Weighted cluster bounds for the extended Hubbard model on the square lattice at n = 1

Spin-½ electrons move on an infinite two-dimensional lattice. The bond vectors, in the lattice basis, are (1,0), (0,1). Each site has four bonds.

  H = Σ_bonds [−t T_ij + V q_i q_j] + Σ_sites (U/2) q_i²,

with T_ij = Σ_σ (c†_iσ c_jσ + h.c.) and q_i = n_i − 1. Here t = 1, V = −0.5 and U = 10. There is n = 1 electron per site, and e is the ground-state energy per site. How well do clusters of 2 to 8 sites bound e from below?

Bounds are rounded outwards (lower ones down, upper ones up). Unless stated otherwise, gaps and percentages come from the printed numbers.

Single bonds. Sharing each site's terms equally among its bonds writes H as a sum of two-site operators h.
  2 per cell: h = −T_12 − 0.5 q_1 q_2 + 1.25(q_1² + q_2²). Its covalent and even ionic singlets form [[0, −2], [−2, 3]]. With N = 0 to 4 electrons the lowest levels are 2, 0.25, −1, 0.25 and 2.
The minima add, so e ≥ 2 × (−1) = −2.0000.

Upper bounds come from trial states. Uncorrelated sites, filled at random so as to minimize just the on-site terms, have energy 0. A Hartree–Fock state in a doubled cell (local spins up to 0.47, hardly any net spin) gives e ≤ −0.3656. Separate strips holding 7/8 of the bonds, in matrix-product states of bond dimension 120, give e ≤ −0.3719. A gap is the distance from a lower bound to −0.3719, relative to the energy 0.3719 gained over the uncorrelated sites.

Anderson's clusters. Averaging a ground state over the lattice's symmetries keeps its energy and gives equivalent terms equal means. So if a cluster operator h has the same total coefficient, for each type of term, as one cell of H, then e = ⟨h⟩, which is at least the lowest level λ of h over all sectors of particle number and Sᶻ. Particle–hole symmetry makes a chemical potential unnecessary. A cluster's means refer to the lowest state of h, or to a mixture if there are several. The table gives the lower bound on e when each total is shared equally, and when the shares are optimized. Sites are named by position, so 10 is the site at (1,0).
row | sites | shape | bonds | largest sector | equal weights | optimized | gap | seconds
(a) | 00 01 10 | path | 2 | 9 | −1.2817 | −1.1488 | 209% | <0.1
(b) | 00 01 10 11 | 4-ring | 4 | 36 | −0.8698 | −0.8698 | 134% | <0.1
(c) | 00 01 02 11 | star | 3 | 36 | −1.0509 | −0.8241 | 122% | <0.1
(d) | 00 01 02 10 11 | 4-ring, one dangling site | 5 | 100 | −0.8468 | −0.7226 | 94% | 0.3
(e) | 01 10 11 12 21 | star | 4 | 100 | −0.9350 | −0.6466 | 74% | <0.1
(f) | 00 01 02 10 11 12 | two 4-rings | 7 | 400 | −0.7531 | −0.6722 | 81% | 0.4
(g) | 01 02 10 11 12 21 | 4-ring, two dangling sites | 6 | 400 | −0.8146 | −0.6099 | 64% | 0.5
(h) | 00 01 02 10 11 12 21 | two 4-rings, one dangling site | 8 | 1225 | −0.7454 | −0.5820 | 56% | 2
(i) | 00 01 02 10 11 12 20 21 | three 4-rings | 10 | 4900 | −0.6958 | −0.5572 | 50% | 13
(j) | 01 02 10 11 12 13 21 22 | two 4-rings, two dangling sites | 9 | 4900 | −0.7672 | −0.5472 | 47% | 7
With equal weights (e) and (j) each lose to some smaller cluster. Optimized, (e) with 5 sites beats every equal-weight row. At equal size, optimized (c) beats (b), (e) beats (d), (g) beats (f) and (j) beats (i) despite having fewer bonds.

Number the sites as listed, from 1. Row (a) has bonds 12 13. Its optimized weights round to
  h = −2(T_12 + T_13)/2 + 4.15 q_1² + 0.85(q_2² + q_3²)/2 − (q_1 q_2 + q_1 q_3)/2.
With 0, 1, 2, … electrons the lowest levels are about 4.00, 0.32, −0.89, −1.149, −0.89, 0.32, 4.00. The proved minimum gives e ≥ −1.1488.

Row (e) has bonds 13 23 34 35. Its optimized weights round to
  h = −2(T_13 + T_23 + T_34 + T_35)/4 + 0.71(q_1² + q_2² + q_4² + q_5²)/4 + 4.29 q_3² − (q_1 q_3 + q_2 q_3 + q_3 q_4 + q_3 q_5)/4.
The levels are about 4.00, 0.44, −0.24, −0.37, −0.52, −0.647, −0.52, −0.37, −0.24, 0.44, 4.00. The proved minimum gives e ≥ −0.6466.

Row (g) has bonds 12 14 25 34 45 46. Its optimized weights round to
  h = −0.34(T_12 + T_25)/2 − 1.03(T_14 + T_45)/2 − 0.63(T_34 + T_46)/2 + 0.93(q_1² + q_5²)/2 + 0.17 q_2² + 0.2(q_3² + q_6²)/2 + 3.7 q_4² − 1.16(q_1 q_2 + q_2 q_5)/2 − 0.85(q_1 q_4 + q_4 q_5)/2 + 1.01(q_3 q_4 + q_4 q_6)/2.
The levels are about 4.00, −0.03, −0.51, −0.591, −0.612, −0.54, −0.610, −0.54, −0.612, −0.591, −0.51, −0.03, 4.00. The proved minimum gives e ≥ −0.6123. A separate certificate, not shown, has less rounded coefficients, and its own minimum over all particle numbers gives −0.6099.

Row (j) has bonds 12 14 25 34 45 47 56 58 78. In its certificate, h is the sum over rows of the coefficient times the average of the operators.
operators | equal share | mean at equal shares (uncertified) | optimized coefficient, rounded
T_ij, total −2:
  T_12, T_78 | 2/9 | 0.92 | −0.14
  T_14, T_25, T_47, T_58 | 4/9 | 0.54 | −1
  T_34, T_56 | 2/9 | 0.92 | −0.3
  T_45 | 1/9 | 0.41 | −0.56
q_i², total 5:
  q_1², q_2², q_7², q_8² | 1/2 | 0.11 | 0.79
  q_3², q_6² | 1/4 | 0.08 | −0.02
  q_4², q_5² | 1/4 | 0.16 | 4.23
q_i q_j, total −1:
  q_1 q_2, q_7 q_8 | 2/9 | −0.06 | −0.27
  q_1 q_4, q_2 q_5, q_4 q_7, q_5 q_8 | 4/9 | −0.03 | −0.52
  q_3 q_4, q_5 q_6 | 2/9 | −0.06 | 0.54
  q_4 q_5 | 1/9 | −0.02 | −0.75
The levels are about 4.00, 1.99, 0.12, −0.04, −0.26, −0.39, −0.545, −0.544, −0.547, −0.544, −0.545, −0.39, −0.26, −0.04, 0.12, 1.99, 4.00. The proved minimum gives e ≥ −0.5474. A separate certificate with less rounded coefficients gives −0.5472. Equal weights let ⟨T_34⟩ exceed ⟨T_45⟩ by 0.51, and the optimum brings both to about 0.55.

Reweighting (j) gains 0.2200, or 56% of its gap at equal weights. By the unrounded bounds of separate runs, reweighting only q_i² gives 27% of that gain, only T_ij gives 14% and only q_i q_j gives 9%. Reweighting all but q_i² gives 16%, all but T_ij gives 72% and all but q_i q_j gives 99%.

The gap 0.1753 of (j) splits among the terms of H by the difference of their uncertified means:
term | coefficient per site | mean in the bound | in the best trial state | part of the gap
T_ij | −2 | 0.5452 | 0.3491 | 0.392
q_i² | 5 | 0.1039 | 0.0624 | −0.208
q_i q_j | −1 | −0.0238 | −0.0144 | −0.009

Result: −0.5472 ≤ e ≤ −0.3719, a gap of 47%. The lower bound comes from the separate certificate for row (j). The best mean-field energy found, −0.3656, is too high by 0.0063 to 0.1816.